Anticommutation bounds for Ising bonds with mixed axes in a field on a 10-site fragment of the face-centred cubic lattice

With Pauli matrices X, Y, Z on 10 sites, H is the sum of
XᵢXⱼ on i–j = 1–3, 1–4, 2–3, 2–5, 3–4, 3–5, 3–6, 6–7, 7–9, 7–10
ZᵢZⱼ on i–j = 7–8, 8–9, 8–10
−Zᵢ on every site
Bound its lowest eigenvalue E₀.

Bounds, including those on the stars' eigenvalues, are rounded outwards (lower ones down, upper ones up). Percentages come from the printed bounds.

The 23 terms alone give E₀ ≥ −23×1 = −23. If strings P anticommute in pairs, (Σ cP)² = Σ c². Split H into such groups, and add up their minima:
  X₁X₃ − Z₁ ≥ −√2
  X₁X₄ − Z₄ ≥ −√2
  X₂X₃ − Z₂ ≥ −√2
  X₂X₅ − Z₅ ≥ −√2
  X₃X₄ − Z₃ ≥ −√2
  X₃X₆ − Z₆ ≥ −√2
  X₆X₇ − Z₇ ≥ −√2
  X₇X₉ + Z₈Z₉ ≥ −√2
  X₇X₁₀ + Z₈Z₁₀ ≥ −√2
  the 5 terms left, one by one, ≥ −5
So E₀ ≥ −9×√2 − 5×1 ≥ −17.728.

Halving some terms between two groups does better:
  X₁X₃ − 0.5Z₁ ≥ −√1.25
  X₁X₄ − 0.5Z₁ ≥ −√1.25
  X₂X₃ − Z₃ ≥ −√2
  X₂X₅ − Z₂ ≥ −√2
  X₃X₄ − Z₄ ≥ −√2
  X₃X₅ − Z₅ ≥ −√2
  X₃X₆ − Z₆ ≥ −√2
  0.5X₆X₇ + Z₇Z₈ ≥ −√1.25
  0.5X₆X₇ − Z₇ ≥ −√1.25
  0.5X₇X₉ + Z₈Z₉ ≥ −√1.25
  0.5X₇X₉ − Z₉ ≥ −√1.25
  0.5X₇X₁₀ + Z₈Z₁₀ ≥ −√1.25
  0.5X₇X₁₀ − Z₁₀ ≥ −√1.25
  −Z₈ ≥ −1
So E₀ ≥ −8×√1.25 − 5×√2 − 1 ≥ −17.016.

Or split H into stars, each with the field on a site and half of each of its bonds. Their lowest eigenvalues are at least −1.415 for {1,2,4,5,6}, −2.693 for {3}, −2.122 for {7}, −2.5 for {8} and −1.582 for {9,10}, so E₀ ≥ −17.554.

From above, take a stabilizer state with Z₁ = Z₂ = Z₃ = Z₄ = Z₅ = Z₆ = Z₇ = Z₉ = Z₁₀ = +1 and Z₇Z₈ = −1. Then Z₈Z₉ = Z₇Z₈·Z₇·Z₉ = −1, Z₈Z₁₀ = Z₇Z₈·Z₇·Z₁₀ = −1 and Z₈ = Z₇Z₈·Z₇ = −1 (frustrated). The other 10 terms average 0, as each anticommutes with one of these (X₁X₃ with Z₁, X₁X₄ with Z₁, X₂X₃ with Z₂, X₂X₅ with Z₂, X₃X₄ with Z₃, X₃X₅ with Z₃, X₃X₆ with Z₃, X₆X₇ with Z₆, …). So E₀ ≤ −12×1 + 1 = −11.

Diagonalization certifies −12.65550 ≤ E₀ ≤ −12.65549. Relative to that upper bound, the groups are 34% off, the stars 39% and the stabilizer state 13%. A moment bound minimizes ⟨H⟩ requiring only ⟨O†O⟩ ≥ 0, for O in the span of 1 and:
  the 30 single Paulis (50 moments after symmetry): E₀ ≥ −13.741, 8.6% off
  the 23 terms, knowing only which anticommute (Lovász): E₀ ≥ −16.933, 34% off
  the terms, with their true products (83 moments): E₀ ≥ −13.217, 4.4% off
  + all strings on a site or bond (363 moments, 0.3 s): E₀ ≥ −12.6587, 0.025% off
  + products of touching terms (458 moments, 0.4 s): E₀ ≥ −12.6569, 0.011% off
  + products of any two terms (1176 moments, 10 s): E₀ ≥ −12.65551, <0.001% off

Uncertified means of each type of term:
term | Lovász | last relaxation | a ground state
XX | −0.666 | −0.297 | −0.297
ZZ | −0.894 | −0.931 | −0.931
Z | 0.759 | 0.689 | 0.689